A Delsarte–Yudin test of the axes through an eigenspace embedding of the Tutte–Coxeter graph as a ground state of exp(−2r²) on ℝP⁹

N = 30 undirected axes in ℝ¹⁰ act as classical particles. Two at an angle θ have the distance r = sin θ. The energy E sums exp(−2r²) over all 435 pairs, and E₀ is its minimum. The candidate is the axes through the vertices of the Tutte–Coxeter graph, which is distance-regular with intersection array {3, 2, 2, 2; 1, 1, 1, 3}, projected on the eigenspace 0 of its adjacency matrix and normalized.

Bounds are rounded outwards (lower ones down, upper ones up). Unlike other decimals, differences from a bound (also as percentages) use its printed value.

A vertex has 3, 6, 12, 8 others at graph distances 1, 2, 3, 4. The eigenvalue equation for the inner products t_i at distance i reads 3t₁ = 0, 1 + 2t₂ = 0, t₁ + 2t₃ = 0, t₂ + 2t₄ = 0, so they are 0, −1/2, 0, 1/4. Their squares sum to 3 over all vertices, which confirms the dimension 30/3 = 10. For axes these inner products are squared.

With t = cos²θ, a pair has f(t) = exp(2t − 2). The zonal polynomials of ℝP⁹ are P₁ = (10t − 1)/9, P₂ = (56t² − 24t + 1)/33, P₃ = (1344t³ − 1120t² + 210t − 5)/429, P₄ = (8448t⁴ − 10752t³ + 4032t² − 448t + 7)/1287, … Decimals are calculated from unrounded values, and then rounded.
t | partners n | f | P₁ | P₂ | P₃ | P₄
0 | 15 | 0.135335 | −1/9 | 1/33 | −5/429 | 7/1287
1/16 | 8 | 0.153355 | −1/24 | −3/352 | 87/9152 | −661/109824
1/4 | 6 | 0.22313 | 1/6 | −1/22 | −1/286 | 4/429
So E/N = ½ Σ n f = 2.29782. The candidate's structure factors S_k = 1 + Σ n P_k are S₁ = 0, S₂ = 49/44, S₃ = 1007/1144, S₄ = 4985/4576, so it's a 1-design. Any configuration's S_k are sums of squares, and for h = Σ c_k P_k,
2E/N = 30c₀ − h(1) + Σ n (f − h) + Σ_(k≥1) c_k S_k.
A bound needs h ≤ f and c₁, c₂, … ≥ 0.

Interpolating f at its own 0, 1/16, 1/16, 1/4, 1/4 gives Newton coefficients 0.135335, 0.288315, 0.29432, 0.218441, 0.116274, and h = 0.171194 + 0.390674 P₁ + 0.285584 P₂ + 0.103044 P₃ + 0.0177137 P₄. It proves E₀/N ≥ 2.0838, and misses the candidate by (c₂S₂ + c₃S₃ + c₄S₄)/2 ≈ 0.214.

With S₁ = 0 the 29 partners have the mean t = 2/29, so Jensen's inequality suggests a tangent there. At t = 2/29, f = 0.155351 and f′ = 0.310702, so the tangent is h = 0.164993 + 0.279632 P₁. The slack f − h = (t − 2/29)² f⁽²⁾(ξ)/2 is nonnegative, like every derivative of f. Hence E₀/N ≥ (30c₀ − h(1))/2 ≈ (30 × 0.164993 − 0.444625)/2, and
2.2525 ≤ E₀/N ≤ 2.2979.

These bounds differ by 0.0454, which is 25% of the 0.185 saved over random positions. Of the slack, 23.4% comes from t = 0, 0.1% from t = 1/16 and 76.5% from t = 1/4. The candidate is not a ground state: numerical descent reaches a verified E/N ≤ 2.2558, which is below the candidate's E/N by 0.0420, or 93% of the gap. So 2.2525 ≤ E₀/N ≤ 2.2558.